The terms of spin 0 of f⁸ with a reversed quadrupole force: a test of Hund's first rule by pair counting

Eight electrons occupy the 14 states of one l = 3 shell, without spin–orbit coupling. They interact with the Slater–Condon parameters F₂ = −20, F₄ = 9 and F₆ = 1 (F₂ = F²/225, F₄ = F⁴/1089, F₆ = F⁶/7361.64, and F⁰ is dropped). Bound E, the lowest of the 46 terms of spin 0, and compare it with the term that Hund's rules pick.

Bounds are rounded outwards (lower ones down, upper ones up), and the certificate's collected terms down. Gaps and percentages come from the printed numbers.

H = Σ V_λ n_λ, where n_λ counts the pairs of orbital angular momentum λ, and the V_λ for λ = 0, 1, … are
¹S: 60 F₂ + 198 F₄ + 1716 F₆ = 2298
³P: 45 F₂ + 33 F₄ − 1287 F₆ = −1890
¹D: 19 F₂ − 99 F₄ + 715 F₆ = −556
³F: −10 F₂ − 33 F₄ − 286 F₆ = −383
¹G: −30 F₂ + 97 F₄ + 78 F₆ = 1551
³H: −25 F₂ − 51 F₄ − 13 F₆ = 28
¹I: 25 F₂ + 9 F₄ + F₆ = −418
Hund's term ⁷F occurs once and contains the determinant with m = 3, …, −3 up and m = 3 down. That has n₀ = 1/7, n₁ = 24/7, n₂ = 5/7, n₃ = 8, n₄ = 9/7, n₅ = 88/7 and n₆ = 13/7, so E(⁷F) = −8043. Likewise m = 3, 2, 1, 0 up and m = 3, 2, 1, 0 down is a ¹Q state with n₀ = 1/7, n₁ = 9/7, n₂ = 1, n₃ = 5, n₄ = 30/11, n₅ = 82/7 and n₆ = 472/77, so E ≤ −2577.

Minimizing ⟨H⟩ over mean n_λ ≥ 0, under conditions that every state obeys, bounds E from below. Of the 28 pairs, spin 0 makes Y = n₁ + n₃ + n₅ = S(S + 1)/2 + 3·8·6/8 = 18 triplets. So E ≥ −39580, at n₁ = 18 and n₂ = 10. The squares of the charge and spin multipoles of rank k ≤ 6 can't be negative: G_k = 8 + 2 Σ R_k n_λ ≥ 0 and G′_k = 24 + 2 (Σ_(λ odd) − 3 Σ_(λ even)) R_k n_λ ≥ 0, with the 6j symbol R_k = 7(−1)^λ{3 3 λ; 3 3 k}. The six holes form pairs too. In a channel of w = 2λ + 1 (singlet) or 3(2λ + 1) (triplet) states, reordering the operators counts h_λ = n_λ + w(1 − 2·8/14) ≥ 0 of them, so n₀ ≥ 1/7, n₁ ≥ 9/7, n₂ ≥ 5/7, n₃ ≥ 3, n₄ ≥ 9/7, n₅ ≥ 33/7 and n₆ ≥ 13/7. With v particles unpaired (the seniority), the quasi-spin Casimir gives n₀ = (8 − v)(8 − v)/28. The levels divide into 1 with v = 0, 3 with v = 2, 16 with v = 4 and 26 with v = 6, so n₀ ≤ 16/7.

Each step imposes the violated condition that raises the bound most. Only the closest runners-up are named, and bounds come from the unrounded minima.
1. G₆ = 8 + (1716 n₀ − 1287 n₁ + 715 n₂ − 286 n₃ + 78 n₄ − 13 n₅ + n₆)/858 is −32/3 there. Imposing G₆ ≥ 0 gives E ≥ −25802, at n₁ = 62/7, n₂ = 10 and n₃ = 64/7. In its place, G₁ (which was −40) would give −29980, n₅ ≥ 33/7 would give −30538 and G′₆ (which was −28) would give −34280.
2. G₁ = 8 − (12 n₀ + 11 n₁ + 9 n₂ + 6 n₃ + 2 n₄ − 3 n₅ − 9 n₆)/6 is −32.4 there. Imposing G₁ ≥ 0 gives E ≥ −19259, at n₁ ≈ 7.79, n₂ ≈ 4.61, n₅ ≈ 10.21 and n₆ ≈ 5.39. In its place, G′₆ (which was −17) would give −19486, n₄ ≥ 9/7 would give −21860 and n₆ ≥ 13/7 would give −23550.
3. Imposing n₄ ≥ 9/7 gives E ≥ −16162, at n₁ ≈ 7.54, n₂ ≈ 4.02, n₄ = 9/7, n₅ ≈ 10.46 and n₆ ≈ 4.70. In its place, G₃ (which was −6.7) would give −18320.
4. G₃ = 8 − (6 n₀ + 3 n₁ − n₂ − 3 n₃ − n₄ + 3 n₅ − n₆)/3 is −6.7 there. Imposing G₃ ≥ 0 gives E ≥ −15223, at n₁ ≈ 6.39, n₂ ≈ 3.24, n₃ = 10/3, n₄ = 9/7, n₅ ≈ 8.27 and n₆ ≈ 5.47. In its place, n₃ ≥ 3 would give −15317.
5. Imposing n₀ ≥ 1/7 gives E ≥ −14890, at n₀ = 1/7, n₁ ≈ 6.40, n₂ ≈ 2.98, n₃ = 7/2, n₄ = 9/7, n₅ ≈ 8.10 and n₆ ≈ 5.59.
Now all 20 hold. For a certificate, subtract the conditions with rounded multipliers, collect terms, and give all 28 pairs the lowest coefficient:
H ≥ H − 849.2 G₆ − 281.6 G₁ − 2409 h₄ − 140.8 G₃ − 2332 h₀ − 929.1 (Y − 18)
≥ 9981.42 − 887.60 n₀ − 888.24 n₁ − 888.20 n₂ − 888.24 n₃ − 888.27 n₄ − 888.24 n₅ − 888.33 n₆
≥ 9981.42 − 28·888.33 ≥ −14892. The unrounded certificate, which isn't printed, proves the stronger −14890.

The best S = 0 vector in 119 determinants, with n_λ ≈ 0.28, 4.27, 2.48, 5.59, 1.95, 8.14, 5.29, gives E ≤ −9894. Its excess of 4998 over −14892 comes from the certificate's terms (multiplier times value in the unrounded state), led by 849.2·2.42 for G₆ (41%), 2409·0.666 for h₄ (32%), 140.8·3.86 for G₃ (11%), 281.6·1.67 for G₁ (9%) and 2332·0.138 for h₀ (6%). The other 1% is rounding. The linear program (2 ms) leaves a gap of 270% of 1851, that vector's distance to ⁷F. For O cubic in the fermion operators, O†O + OO† ≥ 0 has no three-body part. These T1 and T2 conditions (90 ms) raise the bound to −12422 (gap 137%).
So −4379 ≤ E − E(⁷F) ≤ −1851, with the lower bound from the run with T1 and T2, whose own certificate isn't printed. The trial state proves that ⁷F isn't the ground term.

Lower and upper bounds on the lowest term of each spin, measured from ⁷F:
S | how many | linear program | + T1, T2 | at most
3 | 1 | −1233 | −1025 | 0
2 | 16 | −4060 | −3080 | −1080
1 | 56 | −5918 | −4117 | −2954
0 | 46 | −6847 | −4379 | −1851
⁷F is the only term with S = 3, so that row is exactly 0.
These bounds leave S = 2, 1 or 0 open for the ground state.